Free energy of the Ising ferromagnet on the king's-move lattice with two types of bond

The infinite king's-move lattice has a site at each integer (x,y). Sites that differ by (1,0), (0,1) or (1,−1) share a bond of type 1, and those that differ by (1,1) share a bond of type 2. Each site has a spin + or −, and δᵢⱼ is 1 for equal spins and 0 otherwise. The Boltzmann weight has a factor (6/5)^δᵢⱼ for each bond of type 1 and (4/3)^δᵢⱼ for each bond of type 2. Up to a shift of the energy's zero, that is H = −ΣJσᵢσⱼ with βJ₁ = 0.091 and βJ₂ = 0.144. Z sums these weights on a box of N sites with free boundaries. Bound p = lim (ln Z)/N, which is −βf per site.

Bounds are rounded outwards (lower ones down, upper ones up). Gaps and percentages come from the printed numbers.

The best product state found is uniform. By Gibbs–Bogoliubov, p is at least any state's entropy plus its mean log weight, here ln 2 + (3/2) ln(6/5) + (1/2) ln(4/3), so p ≥ 1.1104.

Order the sites by y, then x, and write the weight as a product of one factor W per site, which depends on that site and on a few earlier ones, its shield. Summing over the last site turns its W into a number R(shield), and so on backwards, so each site multiplies Z by between min R and max R. Moving a positive factor from some sites in one W to their translates in another leaves p unchanged, and can make R more even. Site 0 is the origin, and its shield is the first k of 1, 2, … = (−1,0), (1,−1), (0,−1), (−1,−1), (−2,0), (2,−1), (3,−1), (−3,0), (4,−1), (−4,0), (5,−1), (−5,0), (6,−1). Shield states are listed up to reversing all spins.

With nothing moved, only the sites that interact with site 0 matter.
W = (6/5)^(δ₀₁ + δ₀₂ + δ₀₃) · (4/3)^δ₀₄, so R(++++) = 288/125 + 1 = 413/125, R(+++−) = 216/125 + 4/3 = 1148/375, R(++−+) = R(+−++) = R(+−−−) = 48/25 + 6/5 = 78/25, R(++−−) = R(+−+−) = R(+−−+) = 36/25 + 8/5 = 76/25.
Hence 76/25 ≤ e^p ≤ 413/125, and 1.111 ≤ p ≤ 1.196.

At k = 4, move factors from 1,4 to 0,3; 2,3 to 0,1 and 3,4 to 0,1.
W = (6/5)^(δ₀₁ + δ₀₂ + δ₀₃) · (4/3)^δ₀₄ · (30/29)^(δ₀₃ − δ₁₄) · (42/41)^(δ₀₁ − δ₂₃) · (19/18)^(δ₀₁ − δ₃₄), so R(++++) = 3.198, R(+++−) = 3.188, R(++−+) = 3.207, R(++−−) = 3.043, R(+−++) = 3.066, R(+−+−) = 1.611 + 1.600 = 3.211, R(+−−+) = 3.038, R(+−−−) = 1.200 + 1.837 = 3.037.
Hence, rounding outwards, 3.036 ≤ e^p ≤ 3.211, and 1.110 ≤ p ≤ 1.167.

At k = 5, move factors from 1,3 to 0,2; 1,4 to 0,3; 2,3 to 0,1; 2,4 to 0,5 and 3,4 to 0,1.
W = (6/5)^(δ₀₁ + δ₀₂ + δ₀₃) · (4/3)^δ₀₄ · (37/36)^(δ₀₂ − δ₁₃) · (30/29)^(δ₀₃ − δ₁₄) · (41/40)^(δ₀₁ − δ₂₃) · (33/32)^(δ₀₅ − δ₂₄) · (36/35)^(δ₀₁ − δ₃₄), so R(+++++) = 3.169, R(++++−) = 3.126, R(+++−+) = 3.162, R(+++−−) = 3.144, R(++−++) = 3.175, R(++−+−) = 3.150, R(++−−+) = 3.174, R(++−−−) = 1.517 + 1.659 = 3.176, R(+−+++) = 3.102, R(+−++−) = 3.078, R(+−+−+) = 3.080, R(+−+−−) = 3.082, R(+−−++) = 3.084, R(+−−+−) = 3.080, R(+−−−+) = 1.200 + 1.878 = 3.078, R(+−−−−) = 3.100.
Hence, rounding outwards, 3.077 ≤ e^p ≤ 3.177, and 1.123 ≤ p ≤ 1.156.

Next, arbitrary moved factors are optimized for each side separately, the lower one by a local search. The upper bound is then the Markov entropy decomposition, which replaces the entropy per site by that of a site given its shield. Gaps are relative to Δ = p − 1.1105, the gain over uniformly random states, which is 0.0286 at the midpoint of the best bounds.
k | shield states | p ≥ | p ≤ | gap/Δ | time
4 | 8 | 1.122 | 1.155 | 115% | 0.05 s
5 | 16 | 1.125 | 1.153 | 98% | 0.04 s
6 | 32 | 1.1355 | 1.1426 | 25% | 0.05 s
7 | 64 | 1.1368 | 1.1414 | 16% | 0.06 s
9 | 256 | 1.1385 | 1.1397 | 4.2% | 0.1 s
11 | 1,024 | 1.13893 | 1.13926 | 1.2% | 0.4 s
13 | 4,096 | 1.13904 | 1.13915 | 0.38% | 10 s

Adding (2,−1) at k = 6 divides the gap by 3.9, while adding (−2,0) at k = 5 removes 15% of it. The Bethe approximation, 1.1332, lies 20% of Δ below the best lower bound. At k = 9, the upper bound is 1.196 with nothing moved, no better with one-site factors, 1.1401 with pairs, no better with triples and 1.1397 with four-site factors, as with all factors.

The local distribution that attains the k = 13 upper bound has, uncertified, ⟨δᵢⱼ⟩ = 0.574 on type 1 and ⟨δᵢⱼ⟩ = 0.590 on type 2, against 0.500 and 0.500 in the product state. With the weight (4/3)^(δᵢⱼ) changed to w^(δᵢⱼ), the bounds on p are these.
w | product state ≥ | k = 9 ≥ | k = 9 ≤
11/10 | 1.014 | 1.03066 | 1.03090
6/5 | 1.057 | 1.07824 | 1.07881
5/4 | 1.078 | 1.10124 | 1.10202
4/3 | 1.110 | 1.1385 | 1.1397
3/2 | 1.169 | 1.2093 | 1.2115
5/3 | 1.224 | 1.2756 | 1.2792
5/2 | 1.526 | 1.559 | 1.571